Bose–Bose mixture on the pyrochlore lattice at filling 1/2 + 1/4

Each site of the infinite pyrochlore lattice (corner-sharing tetrahedra) holds any number of bosons a and b, with n = n_a + n_b. A site has 6 neighbours.
H = −Σ_⟨ij⟩ K_ij + Σ u_i, with K_ij = a_i†a_j + b_i†b_j + h.c. and u = 30n_a(n_a − 1) + 30n_b(n_b − 1) + 15n_a n_b.
Bound e, the lowest energy per site at mean density ⟨n_a⟩ = 1/2 and ⟨n_b⟩ = 1/4.

Bounds and percentage ranges are rounded outwards (lower ends down, upper ends up), and the tail's coefficients down. Gaps and other percentages come from the printed numbers.

Anderson's bound writes H as a sum of overlapping cluster Hamiltonians h, each at least its lowest level. A chemical potential handles the density: replacing u by v = u + 0.65n_b shifts e by 0.1625. Each h conserves N = Σ n, so small N can be diagonalized (levels at or near the minimum are rounded down, to certified floors). For the tail of large N, h is bounded by a sum of one-site floors, since ±K_ij ≤ n_i + n_j, and minimizing over the composition gives u ≥ (75/4)n² − 30n. Of the coefficients of n_a and n_b, the lower is used for n.
A bond has h = −K₁₂ + (1/6)(v₁ + v₂). On |a, b⟩, |ab, 0⟩ (symmetrized) it is [13/120, −2; −2, 313/120]. For N = 0…3 the lowest levels, with their (N_a, N_b), are 0, −1.0001 (1, 0), −1.0002 (1, 1), 1.204 (2, 1). For whole n the floor is 3.125n² − 6n ≥ 5n − 9.5 on each end, so h ≥ 5N − 19, which is at least 1 from N = 4 on. So e ≥ −0.1625 + 3 × (−1.0002) ≥ −3.164.

For the star of bonds around a site, let h be 0.54u − 1.18n_a − 0.63n_b at the centre, plus the mean of 0.46u − 1.12n_a − 0.58n_b − 3K over its 6 neighbours. For N = 0…9 the lowest levels, with their (N_a, N_b), are 0, −2.005 (1, 0), −2.636 (2, 0), −3.138 (2, 1), −3.448 (3, 1), −3.592 (3, 2), −3.5937 (4, 2), −3.338 (5, 2), −2.719 (5, 3), −1.899 (5, 4), and none is below −0.912 from there to N = 14. For whole n the floor is 10.125n² − 20.38n ≥ 4.1n − 14.355 on the centre and 1.4375n² − (224/75)n ≥ 4.1n − 8.4234 on each of 6 tips, so h ≥ 4.1N − 64.8954, which is at least −3.3954 from N = 15 on. The stars add up to H with u replaced by u − 2.3n_a − 1.21n_b, so e ≥ 1.4525 − 3.5937 ≥ −2.142.

Trial states bound e from above. The best Gutzwiller product of one-site states that was found has probabilities P(0), P(1), … ≈ 0.287, 0.676, 0.037, <0.001, … with |⟨a⟩| = 0.50 and |⟨b⟩| = 0.39. From its unrounded amplitudes, on-site energy 0.6984 and hopping −2.4118 give e ≤ −1.713. Products of clusters of 2 sites, holding 1/6 of the bonds, give −1.733. Those of 3 sites, holding 1/3 of the bonds, give −1.757.

In the table, a cluster's bonds first have equal weights within a class, each with its share of its ends. Then each u, n_a, n_b and bond gets its own weight. The chemical potential is optimized for every entry. Sectors up to the listed N are certified one by one, on symmetric states, which hold the lowest level by Perron–Frobenius. A 4-clique is four mutually bonded sites. Gaps from the reweighted bounds to −1.757 are relative to T = 2.45, the size of the hopping energy in the cluster product.
clusters | sites | N ≤ | states in the largest sector | e ≥ (equal) | e ≥ (reweighted) | gap | seconds
bonds | 2 | 18 | 50 | −3.163 | −3.163 | 57% | 0.9
pairs of adjacent bonds | 3 | 7 | 78 | −2.658 | −2.655 | 37% | 0.5
triangles | 3 | 7 | 28 | −2.598 | −2.598 | 34% | 0.08
4-cliques | 4 | 8 | 74 | −2.531 | −2.531 | 32% | 0.1
stars | 7 | 14 | 11984 | −2.143 | −2.140 | 16% | 13

For the stars, leaving the weights of n or of u unoptimized gives −2.140 or −2.142. With all weights free, also making equivalent sites agree on every P(n) up to n = 4 gives −2.139. At the reweighted optimum (−2.140) the 7-site cluster has N = 5 and 6 with weights 0.75 and 0.25, and P(n) ≈ 0.289, 0.672, 0.039, <0.001, … on a site of degree 6, against 0.287, 0.676, 0.037, <0.001, … in the cluster product. Thus −2.139 ≤ e ≤ −1.757, and the Gutzwiller bound is too high by 1.7% to 18% of T.

With the hopping scaled by s, using reweighted 4-cliques:
s | e ≥ | Gutzwiller e ≤
1/4 | −0.450 | −0.308
1/2 | −1.040 | −0.686
3/4 | −1.743 | −1.153
5/4 | −3.379 | −2.353
3/2 | −4.272 | −3.055
2 | −6.150 | −4.596
As e is concave in s, the true hopping energy at s = 1 is at least (−6.15 + 1.757)/1 = −4.393 and at most (−1.757 + 0.45)/0.75 < −1.742.